The ground-state spin of V₈Cr₆ as a trivalent cage of 3 quadrilaterals and 6 pentagons

Sites 1, 3, 5, 6, 8, 10, 11, 13 are V⁴⁺ (s = 1/2); sites 2, 4, 7, 9, 12, 14 are Cr³⁺ (s = 3/2). H = Σ J Sᵢ·Sⱼ over 21 bonds (model values, cm⁻¹):
J = 120 on 1–13, 5–6, 10–11
J = 30 on the path 1–2–…–5, the path 6–7–…–10, 1–7, 2–6, 3–14, 4–10, 5–9, 8–12, 11–12, 11–14, 12–13, 13–14
Without diagonalizing, which total spin from 0 to 13 has the least energy E(S)? M is the total Sᶻ.

Bounds are rounded outwards (lower ones down, upper ones up). Differences and the percentage come from the printed bounds.

Lieb–Mattis fails on the loop 1–2–3–14–13–1, with its 5 antiferromagnetic bonds. A best collinear state turns 2, 4, 7, 9, 11, 13 down and frustrates 3–14, 5–6, 8–12, for an energy −495 + 2×75 = −345 and |M| = 1. A matrix-product state certifies E(5) ≤ −531.98. Any sector with a lower bound above that is out.

Split H − 180M into solvable pieces, whose minima add up to a lower bound. S(A) sums the spins on the sites A, and a ⊗ b → c gives the sizes of two spins and of their sum. M′ is a piece's own M:
  120 S₁·S₁₃ − 86.25M′ is least at 1/2 ⊗ 1/2 → 0: 120×(−0.75) − 86.25×0 = −90; likewise S₅·S₆ and S₁₀·S₁₁
  30 S₂·S₃ − 60M′ is least at 3/2 ⊗ 1/2 → 1: 30×(−1.25) − 60×1 = −97.5; likewise S₃·S₄, S₃·S₁₄, S₇·S₈, S₈·S₉ and S₈·S₁₂
  7.5 S₁·S(2,7) − 26.25M′ is least at 1/2 ⊗ 3 → 5/2: 7.5×(−2) − 26.25×(5/2) = −80.625; likewise S₅·S(4,9), S₆·S(2,7), S₁₀·S(4,9), S₁₁·S(12,14) and S₁₃·S(12,14)
  22.5 S(1,6)·S(2,7) − 67.5M′ is least at 1 ⊗ 3 → 2: 22.5×(−4) − 67.5×2 = −225; likewise S(4,9)·S(5,10) and S(11,13)·S(12,14)
Bonds in several pieces get their full J: 22.5 + 7.5 = 30 on 1–2 (and bonds equivalent by symmetry). The pieces' fields total 86.25 + 67.5 + 26.25 = 180 on 1, 5, 6, 10, 11, 13; 67.5 + 60 + 2×26.25 = 180 on 2, 4, 7, 9, 12, 14; 3×60 = 180 on 3, 8. The sum is −3×90 − 6×97.5 − 6×80.625 − 3×225 = −2013.75, so at M = S, E(S) ≥ −2013.75 + 180S. That reaches −531.98 at S ≈ 8.23, and excludes S ≥ 9.

A moment bound minimizes ⟨H⟩ requiring only ⟨O†O⟩ ≥ 0 for spin polynomials O of a given degree (at degree 3, scalars and vectors on connected sites), and that S² acts as S(S+1) in the moments used. Optimality adds two facts about a sector's lowest state: ⟨[H, Sᵢ·Sⱼ×Sₖ]⟩ = 0, and ⟨[O, [H, O]]⟩ ≥ 0 for O = Σ c Sᵢ·Sⱼ. Certified bounds on E(S) (costs are for S = 5), with a dash where one wasn't run:
S | multiplets | degree 1 (14 moments, <0.1 s) ≥ | degree 2 (352, 0.6 s) ≥ | + optimality (352, 0.9 s) ≥ | + degree 3 (1155, 4 s) ≥ | trial ≤
0 | 6332 | −896.36 | −536.49 | −532.01 | −524.46 | –
1 | 17,324 | −905.10 | −539.30 | −535.63 | −527.05 | –
2 | 23,985 | −919.48 | −542.55 | −539.06 | −530.26 | –
3 | 25,341 | −929.64 | −545.75 | −542.29 | −533.63 | −525.19
4 | 22,243 | −933.03 | −547.86 | −544.45 | −536.03 | −529.94
5 | 16,687 | −927.35 | −546.38 | −543.89 | −535.51 | −531.98
6 | 10,790 | −908.49 | −532.64 | −530.83 | −520.88 | −511.84
7 | 5998 | −869.82 | −503.05 | – | – | –
8 | 2834 | −803.37 | −457.88 | – | – | –
The spins not listed are already excluded.

Degree 1 removes none; degree 2 removes S = 7 and 8; optimality removes S = 6; degree 3 removes S = 0, 1 and 2. E(5) is enclosed to 3.53 cm⁻¹ (0.66% of 531.98). The bounds don't decide among S = 3, 4 and 5. The trial energy for S = 4 is 2.04 cm⁻¹ above that for 5, and E(4) is enclosed to 6.09. The collinear 1 is ruled out.

Uncertified mean ⟨Sᶻᵢ⟩ at M = S = 5 in the last relaxation (trial state in brackets): −0.12 (−0.13) on {1,5,6,10,11,13}, 1.07 (1.08) on {2,4,7,9,12,14}, −0.37 (−0.37) on {3,8}. Over all sites they add up to M, apart from rounding.